Landau levels with both Rashba and Dresselhaus coupling

An electron in the continuum plane has H = ½π² + (σ_xπ_y − σ_yπ_x) + 0.3(σ_xπ_x − σ_yπ_y) + σ_z, with π = p + (−y, x) for a field B = 2, Pauli matrices σ and ħ = m = e = 1. With n the Landau index, the parity (−1)ⁿσ_z is conserved. Enclose E, the third Landau level of parity +1.

Bounds, including intermediate ones, are rounded outwards (lower ones down, upper ones up). Relative gaps come from the printed numbers.

The state (n, σ_z) has energy 2(n + ½) + σ_z. The Rashba term joins (n, ↑) to (n + 1, ↓), with the squared element 2·2·1²(n + 1) = 4(n + 1). The Dresselhaus term joins (n, ↓) to (n + 1, ↑), with 0.36(n + 1). The sector is a chain with energies aᵢ and bonds bᵢ from i to i + 1:
i | n, spin | aᵢ | bᵢ²
0 | 0, ↑ | 2 | 4
1 | 1, ↓ | 2 | 0.72
2 | 2, ↑ | 6 | 12
3 | 3, ↓ | 6 | 1.44
4 | 4, ↑ | 10 | 20
5 | 5, ↓ | 10 | 2.16
6 | 6, ↑ | 14 | 28
7 | 7, ↓ | 14 | 2.88
8 | 8, ↑ | 18 | 36
9 | 9, ↓ | 18 | 3.6

Cutting the chain gives upper bounds. For lower bounds, Cauchy–Schwarz trades each bond b of the tail for shifts −w and −b²/w of its two sites. If the tail then stays above ε, there are at most as many levels below ε as negative pivots dᵢ = aᵢ − ε − bᵢ²/dᵢ₊₁.

Keep 4 sites, with w alternating between 0.67 and 3.8 from b₃ on. Site 4 becomes 10 − 3.8 − 1.44/0.67 ≥ 4.050, and site 5 becomes 10 − 0.67 − 20/3.8 ≥ 4.066. Every two sites these rise by 2.9 and 1.9. At ε = 4.049:
  d₃ = 1.951 − 0.67 ≈ 1.281
  d₂ = 1.951 − 12/1.281 ≈ −7.4167
  d₁ = −2.049 + 0.72/7.4167 ≈ −1.95192
  d₀ = −2.049 + 4/1.95192 ≈ 0.00026
With two negative pivots, E ≥ 4.049. The plain cut at ε = 4.085 has
  d₃ = 1.915
  d₂ = 1.915 − 12/1.915 ≈ −4.3513
  d₁ = −2.085 + 0.72/4.3513 ≈ −1.91953
  d₀ = −2.085 + 4/1.91953 ≈ −0.0012
With three negative pivots, E ≤ 4.085.

Keep 8 sites, with w alternating between 0.26 and 2.7 from b₇ on. Site 8 becomes 18 − 2.7 − 2.88/0.26 ≥ 4.223076, and site 9 becomes 18 − 0.26 − 36/2.7 ≥ 4.406666. Every two sites these rise by 1.2 and 1.0. At ε = 4.052442:
  d₇ = 9.947558 − 0.26 ≈ 9.687558
  d₆ = 9.947558 − 28/9.687558 ≈ 7.0572527
  d₅ = 5.947558 − 2.16/7.0572527 ≈ 5.64148989
  d₄ = 5.947558 − 20/5.64148989 ≈ 2.40239522
  d₃ = 1.947558 − 1.44/2.40239522 ≈ 1.34815621
  d₂ = 1.947558 − 12/1.34815621 ≈ −6.9534877
  d₁ = −2.052442 + 0.72/6.9534877 ≈ −1.94889684
  d₀ = −2.052442 + 4/1.94889684 ≈ 0.0000012
With two negative pivots, E ≥ 4.052442. The plain cut at ε = 4.052467 has
  d₇ = 9.947533
  d₆ = 9.947533 − 28/9.947533 ≈ 7.132765
  d₅ = 5.947533 − 2.16/7.132765 ≈ 5.6447051
  d₄ = 5.947533 − 20/5.6447051 ≈ 2.4043895
  d₃ = 1.947533 − 1.44/2.4043895 ≈ 1.3486284
  d₂ = 1.947533 − 12/1.3486284 ≈ −6.950396
  d₁ = −2.052467 + 0.72/6.950396 ≈ −1.9488758
  d₀ = −2.052467 + 4/1.9488758 ≈ −0.0000017
With three negative pivots, E ≤ 4.052467.

In exact arithmetic, with gaps relative to the cyclotron energy 2:
sites | first w | lower | upper | relative gap | seconds
3 | 5.2 | 2.9 | 6.3 | 1.7 | 0.03
4 | 0.67 | 4.049 | 4.085 | 0.018 | 0.04
5 | 3.6 | 4.051 | 4.071 | 0.010 | 0.03
6 | 0.32 | 4.0523 | 4.0545 | 0.0011 | 0.03
8 | 0.26 | 4.052442 | 4.052467 | 1.3e-5 | 0.04
10 | 0.24 | 4.052443058 | 4.052443154 | 4.8e-8 | 0.04

The eigenstate's weights on sites 0 to 7 are about 0.4514, 0.4754, 0.0071, 0.0467, 0.0116, 0.0073, 3.2e-4 and 9.5e-5 (uncertified). They give ⟨σ_z⟩ ≈ −0.059.

The first three levels of each parity:
parity | level | lower | upper
+1 | 1 | −0.09062 | −0.09061
+1 | 2 | 2.35544 | 2.35545
+1 | 3 | 4.05244 | 4.05245
−1 | 1 | −0.16651 | −0.16650
−1 | 2 | 1.18690 | 1.18691
−1 | 3 | 3.83711 | 3.83712
The ground level has parity −1, and the first gap lies between 0.07588 and 0.07590, against 2 without spin–orbit coupling.